Classical Heisenberg spins on the rhombohedral lattice of chains, with J₁, J₂, J₃, J₄ and J₅

The infinite rhombohedral lattice of chains consists of the integer points (x, y, z) with x − y ≡ z mod 3, with metric R² = 10x² + 10xy + 10y² + z². Each site has a classical unit vector S in three dimensions, and H = Σ J Sᵢ·Sⱼ, counting each pair once, with couplings labelled by symmetry class.

class | R² | example | pairs per site
1 | 9 | (0,0,0) to (0,0,3) | 1
2 | 11 | (0,0,0) to (1,0,1) | 3
3 | 14 | (0,0,0) to (0,1,2) | 3
4 | 26 | (0,0,0) to (1,0,4) | 3
5 | 30 | (0,0,0) to (1,1,0) | 3

Bound the ground-state energy per site, E₀, for (J₁, J₂, J₃, J₄, J₅) = (12, 10, 7, 2, −5), (5, −4, 2, 1, 1), (12, 6, −5, 4, 7) and (−6, −5, 1, 3, −1).

Decimal bounds are rounded outwards (lower ones down, upper ones up). The field that saturates the spins is rounded up, and gaps come from the printed bounds.

The Luttinger–Tisza method relaxes |S| = 1 on every site to ⟨|S|²⟩ = 1 on average. The energy is then a quadratic form in Fourier modes, so E₀ ≥ min λ(k), where λ is Λ = ½ Σ J e^(ik·r), summed over the separations r. Here k·r = ux + vy + wz.
Λ = J₁ cos 3w + J₂(cos(u+w) + cos(u−v−w) + cos(v−w)) + J₃(cos(u−2w) + cos(u−v+2w) + cos(v+2w)) + J₄(cos(u+4w) + cos(u−v−4w) + cos(v−4w)) + J₅(cos(2u−v) + cos(u+v) + cos(u−2v))

Symmetric points of the zone give:
k₁ = (0°, 0°, 0°): J₁ + 3J₂ + 3J₃ + 3J₄ + 3J₅
k₂ = (180°, 0°, 0°): J₁ − J₂ − J₃ − J₄ − J₅
k₃ = (−60°, 60°, 60°): J₂ − J₁ − J₃ − J₄ − J₅
k₄ = (120°, −120°, 60°): 3J₃ + 3J₄ + 3J₅ − J₁ − 3J₂

For (12, 10, 7, 2, −5), in terms of each class's mean C = ⟨Sᵢ·Sⱼ⟩, the energy per site is E = 12C₁ + 30C₂ + 21C₃ + 6C₄ − 15C₅ ≥ −84. A squared sum of the spins a, b, c, … of a cluster is never negative, and averaging it over the cluster's symmetry images constrains these means. Brackets give the classes of its pairs. Elaborate squares can do better than simple ones, but are listed only where they match the best bound from λ.
On the triangle a (0,0,0), b (1,0,1), c (0,1,2) [ab, bc in class 2; ac in 3], L₁ = ⟨|a + b + c|²⟩ = 3 + 4C₂ + 2C₃ ≥ 0.
On the 5-site cluster a (0,1,−1), b (0,0,0), c (1,0,1), d (0,1,2), e (0,0,3) [ad, be in 1; ab, bc, cd, de in 2; ac, bd, ce in 3; ae in 4], L₂ = ⟨|a + b + c + d + e|²⟩ = 5 + 4C₁ + 8C₂ + 6C₃ + 2C₄ ≥ 0. So E + 69/2 = (3/2)L₁ + 3L₂ + 15(1 − C₅) ≥ 0.
In floating point, λ = 54, −2, −6, −30 at the symmetric points. The least found is −33.9818, at k = (120°, −120°, 21.1°). A grid of N steps along each reciprocal period misses at most B(2π/N)²/8, where B sums bounds on Λ's second derivatives in those phases. With B = 194, the grids N = 8, 64, 8192 (refined only where needed, in interval arithmetic) have the least λ = −33.7279, −33.9799, −33.98176, and so prove E₀ ≥ −48.7, −34.22, −33.9818.
Coplanar spins at azimuth k·r on the site at r, with k = (120°, −120°, 21.1°), all at polar angle 90° (as whenever none is given), have C = (0.44932, −0.77824, 0.21132, −0.91068, 1) and E ≤ −33.9817. So −33.9818 ≤ E₀ ≤ −33.9817. Relative to the size of the upper bound, the gaps were 147% (bonds), 1.5% (squares) and 0.00029% (Luttinger–Tisza, all from the grid and rounding). The lower bound used only ⟨|S|²⟩ = 1, so it holds for every mode. The uniform mode has eigenvalue 54, so at magnetization M, E ≥ −33.9818 + 87.9818M², and a field h ≥ 175.97, which adds −hM, saturates the spins.

For (5, −4, 2, 1, 1), E = 5C₁ − 12C₂ + 6C₃ + 3C₄ + 3C₅ ≥ −29.
On the parallelogram a (0,1,−1), b (0,0,0), c (0,1,2), d (0,0,3) [ac, bd in 1; ab, cd in 2; bc in 3; ad in 4], ⟨|a + b + c + d|²⟩ = 4 + 4C₁ + 4C₂ + 2C₃ + 2C₄, so L₃ = 2 + 2C₁ + 2C₂ + C₃ + C₄ ≥ 0.
On a (0,1,−1), b (0,0,0), c (1,1,0), d (1,0,1), e (0,1,2) [ae in 1; ab, ac, bd, cd, de in 2; ad, be, ce in 3; bc in 5], ⟨|b + c + e − a − 2d|²⟩ = 8 − 2C₁ − 16C₂ + 8C₃ + 2C₅, so L₄ = 4 − C₁ − 8C₂ + 4C₃ + C₅ ≥ 0.
On the tetrahedron a (0,0,0), b (1,1,0), c (0,1,2), d (1,0,4) [ac, bc, cd in 3; ad, bd in 4; ab in 5], L₅ = ⟨|a + b + c + 2d|²⟩ = 7 + 8C₃ + 8C₄ + 2C₅ ≥ 0.
On the sites of L₄, ⟨|2a − b − c + d + e|²⟩ = 8 + 4C₁ − 10C₂ + 2C₅, so L₆ = 4 + 2C₁ − 5C₂ + C₅ ≥ 0.
On the sites of L₅, ⟨|a + b + c + d|²⟩ = 4 + 6C₃ + 4C₄ + 2C₅, so L₇ = 2 + 3C₃ + 2C₄ + C₅ ≥ 0. So E + 3631/266 = (149/133)L₃ + (93/133)L₄ + (7/38)L₅ + (230/133)L₆ + (27/133)L₇ ≥ 0.
Here λ = 5, 5, −13, 19 at the symmetric points. A numerical search suggests the line k = (0, 0, q). Along it, with t = cos q, λ = 24t⁴ + 20t³ − 12t² − 27t, which is least at t = 0.5938. The least found is −13.0925, at k = (0°, 0°, 53.6°). With B = 61, the grids N = 8, 64, 8192 have the least λ = −13, −13.0805, −13.0925, and so prove E₀ ≥ −17.8, −13.154, −13.0926, in 0.1 s.
Coplanar spins with k = (0°, 0°, 53.6°) have C = (−0.944376, 0.593419, −0.295708, −0.825113, 1) and E ≤ −13.0924. So −13.0926 ≤ E₀ ≤ −13.0924. The gaps were 122% (bonds), 4.3% (squares) and 0.0015% (Luttinger–Tisza, all from the grid and rounding).

For (12, 6, −5, 4, 7), E = 12C₁ + 18C₂ − 15C₃ + 12C₄ + 21C₅ ≥ −78.
On the tetrahedron a (0,0,0), b (1,1,0), c (−1,2,0), d (0,1,2) [ad, bd, cd in 3; ab, ac, bc in 5], ⟨|a + b + c − d|²⟩ = 4 − 6C₃ + 6C₅, so L₈ = 2 − 3C₃ + 3C₅ ≥ 0.
On a (1,0,−2), b (2,−1,0), c (0,0,0), d (1,1,0), e (1,0,1) [ae in 1; be, ce, de in 2; ab, ac, ad in 3; bc, bd, cd in 5], ⟨|2a − b − c − d + e|²⟩ = 8 + 4C₁ − 6C₂ − 12C₃ + 6C₅, so L₉ = 4 + 2C₁ − 3C₂ − 6C₃ + 3C₅ ≥ 0.
On a (2,−1,0), b (0,0,0), c (1,1,0), d (1,0,1), e (1,0,4) [de in 1; ad, bd, cd in 2; ae, be, ce in 4; ab, ac, bc in 5], ⟨|a + b + c + 2d + e|²⟩ = 8 + 4C₁ + 12C₂ + 6C₄ + 6C₅, so L₁₀ = 4 + 2C₁ + 6C₂ + 3C₄ + 3C₅ ≥ 0. So E + 26 = L₈ + 2L₉ + 4L₁₀ ≥ 0.
Here λ = 48, 0, −12, −12 at the symmetric points. The least found is −26, at k = (120°, −30°, 60°).
Coplanar spins with k = (120°, −30°, 60°) have C = (−1, −1/3, 1/3, 1/3, −1/3) and E = −26. So E₀ = −26. The gaps were 200% (bonds) and 0 (squares).

For (−6, −5, 1, 3, −1), E = −6C₁ − 15C₂ + 3C₃ + 9C₄ − 3C₅ ≥ −36.
On (1,0,−2), (0,0,0), (0,1,2) [ab, bc in 3; ac in 4], L₁₁ = ⟨|a − b + c|²⟩ = 3 − 4C₃ + 2C₄ ≥ 0.
On the tetrahedron a (1,0,−2), b (0,0,0), c (1,1,0), d (1,0,1) [ad in 1; bd, cd in 2; ab, ac in 3; bc in 5], L₁₂ = ⟨|a − b − c + 2d|²⟩ = 7 + 4C₁ − 8C₂ − 4C₃ + 2C₅ ≥ 0.
On the sites of L₂, L₁₃ = ⟨|a − b + c − d + e|²⟩ = 5 − 4C₁ − 8C₂ + 6C₃ + 2C₄ ≥ 0.
On the sites of L₅, L₁₄ = ⟨|a + b − c + 2d|²⟩ = 7 − 8C₃ + 8C₄ + 2C₅ ≥ 0. So E + 1263/64 = (3/8)L₁₁ + (3/16)L₁₂ + (27/16)L₁₃ + (39/64)L₁₄ + (147/32)(1 − C₅) ≥ 0.
Here λ = −12, −4, −2, 30 at the symmetric points. A numerical search suggests the line k = (0, 0, q). Along it, with t = cos q, λ = 72t⁴ − 24t³ − 66t² + 3t + 3, which is least at t = 0.8040. The least found is −19.6392, at k = (0°, 0°, 36.5°). With B = 81, the grids N = 8, 64, 8192 have the least λ = −18.3640, −19.5976, −19.6392, and so prove E₀ ≥ −24.7, −19.696, −19.6393.
Coplanar spins with k = (0°, 0°, 36.5°) have C = (−0.33381, 0.80386, 0.29237, −0.82904, 1) and E ≤ −19.6392. So −19.6393 ≤ E₀ ≤ −19.6392. The gaps were 83% (bonds), 0.48% (squares) and 0.00051% (Luttinger–Tisza, all from the grid and rounding).